Quantum Max Cut on a polyhedron of 6 triangles, 3 quadrilaterals and 1 hexagon

On 10 qubits, hᵢⱼ = (1 − SWAPᵢⱼ)/2 projects on a singlet. Bound the top eigenvalue λ of Σ hᵢⱼ over the 18 edges 1–2, 1–6, 1–10, 2–3, 2–4, 2–6, 2–10, 3–4, 3–9, 4–5, 5–6, 5–7, 6–7, 6–10, 7–8, 8–9, 8–10, 9–10.

Bounds are rounded outwards (lower ones down, upper ones up). Percentages come from the printed bounds, and the share of λ that the matching achieves is rounded down.

Any state's score bounds λ from below. A maximum cut, {1,4,7,9,10} | {2,3,5,6,8}, misses 1–10, 2–3, 2–6, 5–6, 9–10, and scores 13/2 as a product state. Singlets on the matching 1–10, 2–6, 3–9, 4–5, 7–8 leave 1/4 on the other edges, and score 5 + 13/4 = 8.25.

From above, a star of d edges has Σh ≤ (d+1)/2, so the positive parts of 2⟨h⟩ − 1 form a fractional matching. Its dual, yᵢ + yⱼ ≥ 1 with y = 1/2 on every vertex, gives λ ≤ (18 + 5)/2 = 11.5.

Squares of Hermitian operators are nonnegative, and expand by h² = h and {hᵢⱼ, hᵢₖ} = (hᵢⱼ + hᵢₖ − hⱼₖ)/2. Images are under the 6 symmetries generated by (3 4)(5 9)(6 10)(7 8) and (2 6 10)(3 5 8)(4 7 9).
  (7 − 4(h₁,₂ + h₂,₆ + h₂,₁₀) − (h₂,₃ + h₂,₄))² = 49 − 20(h₁,₂ + h₂,₆ + h₂,₁₀) − 6.5(h₂,₃ + h₂,₄) − 2(h₁,₃ + h₁,₄ + h₃,₆ + h₃,₁₀ + h₄,₆ + h₄,₁₀) − 8(h₁,₆ + h₁,₁₀ + h₆,₁₀) − 0.5h₃,₄, weight 13, 3 images
  (7 − 3h₂,₃ − 2h₃,₄ − 5h₃,₉)² = 49 − 22.5h₂,₃ − 16h₃,₄ − 32.5h₃,₉ − 3h₂,₄ − 7.5h₂,₉ − 5h₄,₉, weight 12, 6 images
  (3 − 2(h₁,₂ + h₁,₆ + h₂,₆))² = 9 − 6(h₁,₂ + h₁,₆ + h₂,₆), weight 26, 3 images
  (3 − 2(h₂,₃ + h₂,₄ + h₃,₄))² = 9 − 6(h₂,₃ + h₂,₄ + h₃,₄), weight 65, 3 images
The weighted sum is ≥ 0, with constant 3×13×49 + 6×12×49 + 3×26×9 + 3×65×9 = 7896. Dropping non-edges, each coefficient of −h should reach 780:
  1–2, 1–6, 1–10: 13×20 + 2×13×8 + 2×26×6 = 780
  2–3, 2–4, 5–6, 6–7, 8–10, 9–10: 13×6.5 + 12×22.5 + 12×3 + 65×6 = 780.5
  2–6, 2–10, 6–10: 2×13×20 + 13×8 + 26×6 = 780
  3–4, 5–7, 8–9: 13×0.5 + 2×12×16 + 65×6 = 780.5
  3–9, 4–5, 7–8: 2×12×32.5 = 780
So λ ≤ 7896/780 < 10.1231.

Diagonalization certifies 9.20264 ≤ λ ≤ 9.20265. Measured from the lower end, the stars are 25% off and these squares 10%. At level k of a hierarchy, a semidefinite program finds the best sum of squares of degree-k polynomials in Paulis or swaps:
  Pauli level 1 (10 moments): λ ≤ 11.5715, 26% off
  swap level 1 (126 moments): λ ≤ 9.4777, 3.0% off
  Pauli level 2 (126 moments, 0.1 s): λ ≤ 9.2913, 0.96% off
  swap level 1 plus products of two edges (532 moments, 0.7 s): λ ≤ 9.20265, <0.001% off

Uncertified ⟨h⟩ at swap level 1 (in brackets, one of several top eigenstates, symmetrized), for one edge of each symmetry class: 0.51 (0.49) on 1–2, 0.47 (0.43) on 2–3, 0.42 (0.44) on 2–6, 0.51 (0.44) on 3–4, 0.78 (0.84) on 3–9. The relaxation puts 12.072 on the 36 pairs within {2…10}, where a total spin ≥ 1/2 allows (9 − 1)(9 + 3)/8 = 12. That constraint alone gives 9.4705, closing 3% of the gap.

Total spin 5 scores 0. For each lower total spin S, the top eigenvalue, and its bound from swap level 1 with ⟨hS²⟩ = S(S+1)⟨h⟩ imposed:
  S = 4, irrep [9,1], dimension 10 − 1 = 9: x/2 ≈ 3.264, where x³ − 12x² + 42x − 41 = 0; bound 3.328
  S = 3, irrep [8,2], dimension 45 − 10 = 35: 5.674; bound 5.967
  S = 2, irrep [7,3], dimension 120 − 45 = 75: 7.470; bound 7.856
  S = 1, irrep [6,4], dimension 210 − 120 = 90: 8.564; bound 9.041
  S = 0, irrep [5,5], dimension 252 − 210 = 42: 9.203; bound 9.464
Only S = 0 has a bound reaching λ.

By the printed squares alone, the matching achieves 8.25/10.1231 ≥ 81.4% of λ.